BC₃²²⁺ as an even chain, lowest π state: a lower bound from the local energy, built term by term

An electron moves around these fixed nuclei, with positions (x, y, z) in bohr:
  1: charge 5 at (0, 0, −1.341)
  2: charge 6 at (0, 0, −0.541)
  3: charge 6 at (0, 0, 0.259)
  4: charge 6 at (0, 0, 1.059)
E is the lowest level that is odd in x. In atomic units, without the constant repulsion between the nuclei, H = −∇²/2 + V, where V is the sum over the nuclei of −(charge)/(distance from the nucleus). The lowest such state is χ = x times a positive function, as it has no nodes beyond those that its symmetry forces. Since ∇²χ = 0, ∇²(χf) = χΔf, where Δf = ∇²f + 2∇χ·∇f/χ.
A variational calculation with many Gaussians gives E ≈ −20.82 (computed). The task is to prove a lower bound without a basis set.

Terms that are alike share a coefficient, and are written as sums:
  Σ is over all the nuclei
  Σ_A is over nucleus 1
  Σ_B is over nucleus 2
  Σ_C is over nucleus 3
  Σ_D is over nucleus 4
  Σ_K is over the pair (1, 2), 0.80 apart
  Σ_L is over the pair (2, 3), 0.80 apart
  Σ_M is over the pair (3, 4), 0.80 apart
Inside a sum, a is the electron's distance from the first nucleus and b from the second. So |∇a| = 1 and Δa = 4/a, and c = ∇a·∇b is the cosine of the angle between the directions to the two nuclei. Also r² = x² + y² + z².

The local energy of φ = χ exp(−S) is
  W = Hφ/φ = V + ΔS/2 − |∇S|²/2.
For any state ψ of this symmetry, integration by parts gives ⟨ψ|H − W|ψ⟩ = ∫|∇ψ − ψ∇φ/φ|²/2 ≥ 0, so E ≥ inf W (Barta's inequality). Here S must be finite inside the region. It may have cusps, but no kink across a surface, which would add a delta function to W. W is concave in the coefficients of S, so optimizing them is a convex problem with one constraint for each configuration, and only a few constraints are active. Adding a multiple of f to S changes W at the rate Δf/2 − ∇S·∇f. It can raise the best bound by at most its coefficient times the sum of these rates, weighted by the active constraints' Lagrange multipliers. Limits are for ε → 0⁺. Where W diverges, the constraint is that its leading coefficient is not negative, and the rates are those of that coefficient. The rates use the printed coefficients. Multipliers and optimized values are only computed. The multipliers add up to 1, apart from those where W diverges, and negligible ones are left out. “Proved” means that W ≥ the bound was verified for all configurations by interval arithmetic on boxes, with 1/r as a coordinate far away, and with each pole bounded through its coefficient. Proved bounds are rounded down, and the gaps and their percentages come from the bounds and E as printed.

Start with S = α Σ_A(a) + β Σ_B(a) + γ Σ_C(a) + δ Σ_D(a), a product of orbitals on all the nuclei. W's poles at the nuclei must not be negative, so α ≥ 5/2, β ≥ 3, γ ≥ 3 and δ ≥ 3. But far away all the ∇a are parallel, so |∇S|² tends to at least 529/4, and the best bound is only −529/8. S needs each cusp only near its own nucleus.

Each new term comes from a scan of simple ones, with additive constants sized from the variational calculation. Every candidate in turn is added, with all the coefficients roughly optimized, and one is picked by how close its bound comes to the computed E, with a penalty for a long formula. The other candidates shown are sampled afterwards, favouring those that gain, but leaving out any that beat it or nearly tie. Pairs of the candidates shown are tried too, though some may be skipped. A pair is kept only if it looks clearly better than those tried that include the term picked and have no tiny coefficient. The search also tries dropping a term that it added earlier, or changing any additive constant in it. These tries are reported only when they are adopted.

Round 1. About 350 candidates are tried for a term ηf, including these:
  f = z/(0.1 + r²)², Δf = 24r²z/(0.1 + r²)⁴ − 28z/(0.1 + r²)³.
  f = ln(Σ(exp(−3a))), for which, with m for the sum, ∇m = Σ((−3 exp(−3a))∇a), Δm = Σ((9 − 12/a) exp(−3a)) and Δf = Δm/m − |∇m|²/m².
  f = ln(Σ_A(exp(−6a)) + Σ_B(exp(−6a)) + 2 Σ_C(exp(−6a)) + Σ_D(exp(−6a))).
  f = Σ_K(ab/(a + b)), Δf = Σ_K(4a/(b(a + b)) + 4b/(a(a + b)) + 2c/(a + b) − 2a(3 + c)/(a + b)² − 2b(3 + c)/(a + b)² + 4ab(1 + c)/(a + b)³).
  f = Σ_L((a − b)⁴), Δf = Σ_L(16(a − b)³/a − 16(a − b)³/b + 24(1 − c)(a − b)²).
  f = Σ_L(a/(0.2 + b)), Δf = Σ_L(4/(a(0.2 + b)) − 4a/(b(0.2 + b)²) − 2c/(0.2 + b)² + 2a/(0.2 + b)³).
  f = ln(2 Σ_A(exp(−6a)) + Σ_B(exp(−6a)) + Σ_C(exp(−6a)) + Σ_D(exp(−6a))).
With all the coefficients optimized again:
  f | best η | bound
  z/(0.1 + r²)² | no gain (meaning under about 1% of what is left to gain)
  ln(Σ(exp(−3a))) | −0.95 | −21.3
  ln(Σ_A(exp(−6a)) + Σ_B(exp(−6a)) + 2 Σ_C(exp(−6a)) + Σ_D(exp(−6a))) | −0.45 | −22.5
  Σ_K(ab/(a + b)) | 10 | −41.4
  Σ_L((a − b)⁴) | −2.0 | −34.2
  Σ_L(a/(0.2 + b)) | −0.94 | −36.2
  ln(2 Σ_A(exp(−6a)) + Σ_B(exp(−6a)) + Σ_C(exp(−6a)) + Σ_D(exp(−6a))) | −0.45 | −22.6
Keep ln(Σ(exp(−3a))), so that S = α Σ_A(a) + β Σ_B(a) + γ Σ_C(a) + δ Σ_D(a) + η ln(Σ(exp(−3a))).
With η = −0.95, δ = 0.9, γ = 0.62, β = 0.8 and α = 0.58, E ≥ −21.27 is proved, which leaves a gap of 0.45 to the computed E.
At the optimum, the active constraints are:
  (1) (0.55, 0, −0.05), 0.63 from nucleus 3: multiplier 0.81
  (2) (0, 0, −0.74), 0.20 from nucleus 2: multiplier 0.07
  (3) (0, 0, 1.5), 0.44 from nucleus 4: multiplier 0.06
  (4) (0, 0, 0.43), 0.17 from nucleus 3: multiplier 0.06

Round 2. About 300 candidates are tried for a term ζf, including these:
  f = Σ_K(1/(1 + ab)), Δf = Σ_K(−4a/(b(1 + ab)²) − 4b/(a(1 + ab)²) − 2c/(1 + ab)² + 2a²/(1 + ab)³ + 2b²/(1 + ab)³ + 4abc/(1 + ab)³).
  f = Σ_B(a²/(0.5 + a)), Δf = Σ_B(10/(0.5 + a) − 8a/(0.5 + a)² + 2a²/(0.5 + a)³).
  f = Σ_B(a²/(2 + a)), Δf = Σ_B(10/(2 + a) − 8a/(2 + a)² + 2a²/(2 + a)³).
  f = ln(Σ_A(exp(−6a)) + Σ_B(exp(−6a)) + 30 Σ_C(exp(−6a)) + Σ_D(exp(−6a))).
One more from the sample is left out, because its weighted sum of rates is unreliable.
With all the coefficients optimized again:
  f | rates at (1), (2), (3), (4) | weighted sum | best ζ | bound
  Σ_K(1/(1 + ab)) | 0.35, −3.4, 0.57, 0.67 | 0.12 | 0.34 | −21.23
  Σ_B(a²/(0.5 + a)) | 0.0080, 4.0, −4.6, −0.65 | −0.029 | −0.28 | −21.25
  Σ_B(a²/(2 + a)) | 0.126, 1.53, −3.54, −0.298 | −0.021 | −0.50 | −21.25
  ln(Σ_A(exp(−6a)) + Σ_B(exp(−6a)) + 30 Σ_C(exp(−6a)) + Σ_D(exp(−6a))) | 2.4, −27, 11, −53 | −2.5 | −0.052 | −21.14
Keep ln(Σ_A(exp(−6a)) + Σ_B(exp(−6a)) + 30 Σ_C(exp(−6a)) + Σ_D(exp(−6a))), so that S = α Σ_A(a) + β Σ_B(a) + γ Σ_C(a) + δ Σ_D(a) + η ln(Σ(exp(−3a))) + ζ ln(Σ_A(exp(−6a)) + Σ_B(exp(−6a)) + 30 Σ_C(exp(−6a)) + Σ_D(exp(−6a))).
With ζ = −0.05, η = −0.873, δ = 0.9, γ = 0.52, β = 0.7 and α = 0.69, E ≥ −21.15 is proved, which leaves a gap of 0.33.
At the optimum, the active constraints are:
  (1) (0.5, 0, −0.1), 0.62 from nucleus 3: multiplier 0.47
  (2) (0.42, 0, −0.55), 0.42 from nucleus 2: multiplier 0.34
  (3) (0.23, 0, 0.42), 0.28 from nucleus 3: multiplier 0.09
  (4) (0, 0, 1.6), 0.54 from nucleus 4: multiplier 0.09
  (5) (0, 0, 0.42), 0.16 from nucleus 3: multiplier 0.01

Round 3. About 290 candidates are tried for a term κf, including these:
  f = Σ_M(b/(0.5 + a)), Δf = Σ_M(4/(b(0.5 + a)) − 4b/(a(0.5 + a)²) − 2c/(0.5 + a)² + 2b/(0.5 + a)³).
  f = ln(Σ_A(exp(−3a)) + Σ_B(exp(−3a)) + Σ_C(exp(−3a)) + 5 Σ_D(exp(−3a))).
  f = Σ_K((a − b)²), Δf = Σ_K(20 − 8a/b − 8b/a − 4c).
  f = Σ_K((a − b)⁴), Δf = Σ_K(16(a − b)³/a − 16(a − b)³/b + 24(1 − c)(a − b)²).
  f = Σ_K(ln(1 + (a − b)²)), Δf = Σ_K(8(a − b)/(a(1 + (a − b)²)) − 8(a − b)/(b(1 + (a − b)²)) + 4(1 − c)/(1 + (a − b)²) + 8(a − b)²(c − 1)/(1 + (a − b)²)²).
One more from the sample is left out, because its weighted sum of rates is unreliable.
With all the coefficients optimized again:
  f | rates at (1), (2), (3), (4), (5) | weighted sum | best κ | bound
  Σ_M(b/(0.5 + a)) | 0.037, −0.035, 2.3, −0.64, −0.022 | 0.15 | no gain
  ln(Σ_A(exp(−3a)) + Σ_B(exp(−3a)) + Σ_C(exp(−3a)) + 5 Σ_D(exp(−3a))) | 1.9, −0.25, −7.3, 6.2, −17 | 0.54 | 0.13 | −21.11
  Σ_K((a − b)²) | 0.16, 1.5, −0.97, −0.41, −1.5 | 0.45 | 0.20 | −21.07
  Σ_K((a − b)⁴) | 0.53, 1.7, −1.2, −0.52, −1.9 | 0.65 | 0.089 | −21.10
  Σ_K(ln(1 + (a − b)²)) | 0.021, 0.86, −0.61, −0.25, −0.92 | 0.22 | 0.27 | −21.09
Keep Σ_K((a − b)²), so that S = α Σ_A(a) + β Σ_B(a) + γ Σ_C(a) + δ Σ_D(a) + η ln(Σ(exp(−3a))) + ζ ln(Σ_A(exp(−6a)) + Σ_B(exp(−6a)) + 30 Σ_C(exp(−6a)) + Σ_D(exp(−6a))) + κ Σ_K((a − b)²).
With κ = 0.2, ζ = −0.075, η = −0.84, δ = 0.9, γ = 0.464, β = 0.924 and α = 0.46, E ≥ −21.08 is proved, which leaves a gap of 0.26.
At the optimum, the active constraints are:
  (1) (0.45, 0, −0.48), 0.45 from nucleus 2: multiplier 0.37
  (2) (0.44, 0, −0.13), 0.59 from nucleus 3: multiplier 0.32
  (3) (0.33, 0, 0.41), 0.36 from nucleus 3: multiplier 0.21
  (4) (0, 0, 1.6), 0.54 from nucleus 4: multiplier 0.06
  (5) (0, 0, −1.8), 0.46 from nucleus 1: multiplier 0.04

Round 4. About 270 candidates are tried for a term νf, including these:
  f = ln(30 Σ_A(exp(−1.5a)) + Σ_B(exp(−1.5a)) + Σ_C(exp(−1.5a)) + Σ_D(exp(−1.5a))).
  f = ln(Σ(1/(0.1 + a²))), for which, with m for the sum, ∇m = Σ((−2a/(0.1 + a²)²)∇a), Δm = Σ(8a²/(0.1 + a²)³ − 10/(0.1 + a²)²) and Δf = Δm/m − |∇m|²/m².
  f = ln(Σ_A(exp(−3a)) + Σ_B(exp(−3a)) + 30 Σ_C(exp(−3a)) + Σ_D(exp(−3a))).
  f = ln(10 Σ_A(exp(−1.5a)) + Σ_B(exp(−1.5a)) + Σ_C(exp(−1.5a)) + Σ_D(exp(−1.5a))).
With all the coefficients optimized again:
  f | rates at (1), (2), (3), (4), (5) | weighted sum | best ν | bound
  ln(30 Σ_A(exp(−1.5a)) + Σ_B(exp(−1.5a)) + Σ_C(exp(−1.5a)) + Σ_D(exp(−1.5a))) | −1.1, −0.68, 0.48, 5.3, 2.1 | −0.12 | −0.13 | −21.065
  ln(Σ(1/(0.1 + a²))) | 0.88, 0.93, −2.3, 6.7, 5.6 | 0.77 | 0.054 | −21.047
  ln(Σ_A(exp(−3a)) + Σ_B(exp(−3a)) + 30 Σ_C(exp(−3a)) + Σ_D(exp(−3a))) | 1.4, −1.5, −5.3, 11, 6.5 | −0.16 | −0.14 | −21.062
  ln(10 Σ_A(exp(−1.5a)) + Σ_B(exp(−1.5a)) + Σ_C(exp(−1.5a)) + Σ_D(exp(−1.5a))) | −0.69, −0.43, −0.32, 4.6, 2.2 | −0.096 | −0.10 | −21.068
Keep ln(Σ(1/(0.1 + a²))), so that S = α Σ_A(a) + β Σ_B(a) + γ Σ_C(a) + δ Σ_D(a) + η ln(Σ(exp(−3a))) + ζ ln(Σ_A(exp(−6a)) + Σ_B(exp(−6a)) + 30 Σ_C(exp(−6a)) + Σ_D(exp(−6a))) + κ Σ_K((a − b)²) + ν ln(Σ(1/(0.1 + a²))).
With ν = 0.05, κ = 0.18, ζ = −0.06, η = −0.89, δ = 0.85, γ = 0.59, β = 0.896 and α = 0.44, E ≥ −21.06 is proved, which leaves a gap of 0.24.
At the optimum, the active constraints are:
  (1) (0.6, 0, −0.1), 0.70 from nucleus 3: multiplier 0.54
  (2) (0.45, 0, −0.57), 0.45 from nucleus 2: multiplier 0.17
  (3) (0.2, 0, 0.43), 0.26 from nucleus 3: multiplier 0.14
  (4) (0.26, 0, −0.42), 0.29 from nucleus 2: multiplier 0.1
  (5) (0, 0, −1.75), 0.41 from nucleus 1: multiplier 0.03
  (6) (0, 0, 1.6), 0.54 from nucleus 4: multiplier 0.02

Round 5. About 270 candidates are tried for a term τf, including these:
  f = Σ_M((a − b)³), Δf = Σ_M(−12a²/b + 48a + 12b²/a − 48b − 12ac + 12bc).
  f = √(0.1 + r²), Δf = 5/√(0.1 + r²) − r²/((0.1 + r²)√(0.1 + r²)).
  f = Σ_L(b/(2 + a)), Δf = Σ_L(4/(b(2 + a)) − 4b/(a(2 + a)²) − 2c/(2 + a)² + 2b/(2 + a)³).
  f = ln(Σ_A(exp(−2.5a)) + Σ_B(exp(−2.5a)) + Σ_C(exp(−2.5a)) + 0.2 Σ_D(exp(−2.5a))).
  f = Σ_B(1/(0.3 + a²)), Δf = Σ_B(8a²/(0.3 + a²)³ − 10/(0.3 + a²)²).
  f = Σ_B(1/(0.1 + a²)), Δf = Σ_B(8a²/(0.1 + a²)³ − 10/(0.1 + a²)²).
With all the coefficients optimized again:
  f | rates at (1), (2), (3), (4), (5), (6) | weighted sum | best τ | bound
  Σ_M((a − b)³) | −0.75, 0.25, −3.2, 1.4, 0.54, −4.2 | −0.74 | −0.090 | −20.991
  √(0.1 + r²) | −0.50, −0.41, 1.3, 2.1, −4.4, −4.3 | −0.17 | −0.18 | −21.025
  Σ_L(b/(2 + a)) | −0.250, −0.405, 1.35, 0.142, −0.710, −0.681 | −0.036 | −0.58 | −21.032
  ln(Σ_A(exp(−2.5a)) + Σ_B(exp(−2.5a)) + Σ_C(exp(−2.5a)) + 0.2 Σ_D(exp(−2.5a))) | 2.5, 0.064, −8.2, −6.6, 3.1, 7.5 | −0.20 | −0.51 | −20.985
  Σ_B(1/(0.3 + a²)) | 3.0, 0.68, 1.8, −17, 3.9, 0.97 | 0.42 | 0.027 | −21.044
  Σ_B(1/(0.1 + a²)) | 7.0, 13, 3.0, −48, 5.1, 1.1 | 1.8 | no gain
Keep ln(Σ_A(exp(−2.5a)) + Σ_B(exp(−2.5a)) + Σ_C(exp(−2.5a)) + 0.2 Σ_D(exp(−2.5a))), so that S = α Σ_A(a) + β Σ_B(a) + γ Σ_C(a) + δ Σ_D(a) + η ln(Σ(exp(−3a))) + ζ ln(Σ_A(exp(−6a)) + Σ_B(exp(−6a)) + 30 Σ_C(exp(−6a)) + Σ_D(exp(−6a))) + κ Σ_K((a − b)²) + ν ln(Σ(1/(0.1 + a²))) + τ ln(Σ_A(exp(−2.5a)) + Σ_B(exp(−2.5a)) + Σ_C(exp(−2.5a)) + 0.2 Σ_D(exp(−2.5a))).
With τ = −0.5, ν = 0.14, κ = 0.24, ζ = −0.07, η = −0.64, δ = 0.85, γ = 0.284, β = 1.014 and α = 0.18, E ≥ −20.991 is proved, which leaves a gap of 0.17.
At the optimum, the active constraints with the largest multipliers are:
  (1) (0.58, 0, −0.09), 0.68 from nucleus 3: multiplier 0.357
  (2) (0.6, 0, −0.6), 0.60 from nucleus 2: multiplier 0.32
  (3) (0.3, 0, −0.1), 0.47 from nucleus 3: multiplier 0.1
  (4) (0.23, 0, 0.35), 0.25 from nucleus 3: multiplier 0.09

Round 6. About 260 candidates are tried for a term ξf, including these:
  f = Σ_L((a − b)²), Δf = Σ_L(20 − 8a/b − 8b/a − 4c).
  f = ln(Σ_A(exp(−2.5a)) + Σ_B(exp(−2.5a)) + Σ_C(exp(−2.5a)) + 0.03 Σ_D(exp(−2.5a))).
  f = z²/√(0.3 + r²), Δf = −9z²/((0.3 + r²)√(0.3 + r²)) + 3r²z²/((0.3 + r²)²√(0.3 + r²)) + 2/√(0.3 + r²).
  f = z²/√(1 + r²), Δf = −9z²/((1 + r²)√(1 + r²)) + 3r²z²/((1 + r²)²√(1 + r²)) + 2/√(1 + r²).
With all the coefficients optimized again:
  f | best ξ | bound
  Σ_L((a − b)²) | 0.17 | −20.923
  ln(Σ_A(exp(−2.5a)) + Σ_B(exp(−2.5a)) + Σ_C(exp(−2.5a)) + 0.03 Σ_D(exp(−2.5a))) | 0.28 | −20.930
  z²/√(0.3 + r²) | no gain
  z²/√(1 + r²) | no gain
Keep Σ_L((a − b)²), so that S = α Σ_A(a) + β Σ_B(a) + γ Σ_C(a) + δ Σ_D(a) + η ln(Σ(exp(−3a))) + ζ ln(Σ_A(exp(−6a)) + Σ_B(exp(−6a)) + 30 Σ_C(exp(−6a)) + Σ_D(exp(−6a))) + κ Σ_K((a − b)²) + ν ln(Σ(1/(0.1 + a²))) + τ ln(Σ_A(exp(−2.5a)) + Σ_B(exp(−2.5a)) + Σ_C(exp(−2.5a)) + 0.2 Σ_D(exp(−2.5a))) + ξ Σ_L((a − b)²).
With ξ = 0.17, τ = −1, ν = 0.09, κ = 0.34, ζ = −0.057, η = −0.361, δ = 0.93, γ = 0.07, β = 0.886 and α = 0.04, E ≥ −20.928 is proved, which leaves a gap of 0.11.

In all, S = 0.04 Σ_A(a) + 0.886 Σ_B(a) + 0.07 Σ_C(a) + 0.93 Σ_D(a) − 0.361 ln(Σ(exp(−3a))) − 0.057 ln(Σ_A(exp(−6a)) + Σ_B(exp(−6a)) + 30 Σ_C(exp(−6a)) + Σ_D(exp(−6a))) + 0.34 Σ_K((a − b)²) + 0.09 ln(Σ(1/(0.1 + a²))) − ln(Σ_A(exp(−2.5a)) + Σ_B(exp(−2.5a)) + Σ_C(exp(−2.5a)) + 0.2 Σ_D(exp(−2.5a))) + 0.17 Σ_L((a − b)²)
gives E ≥ −20.928. The gap is 0.52% of the binding energy, −E.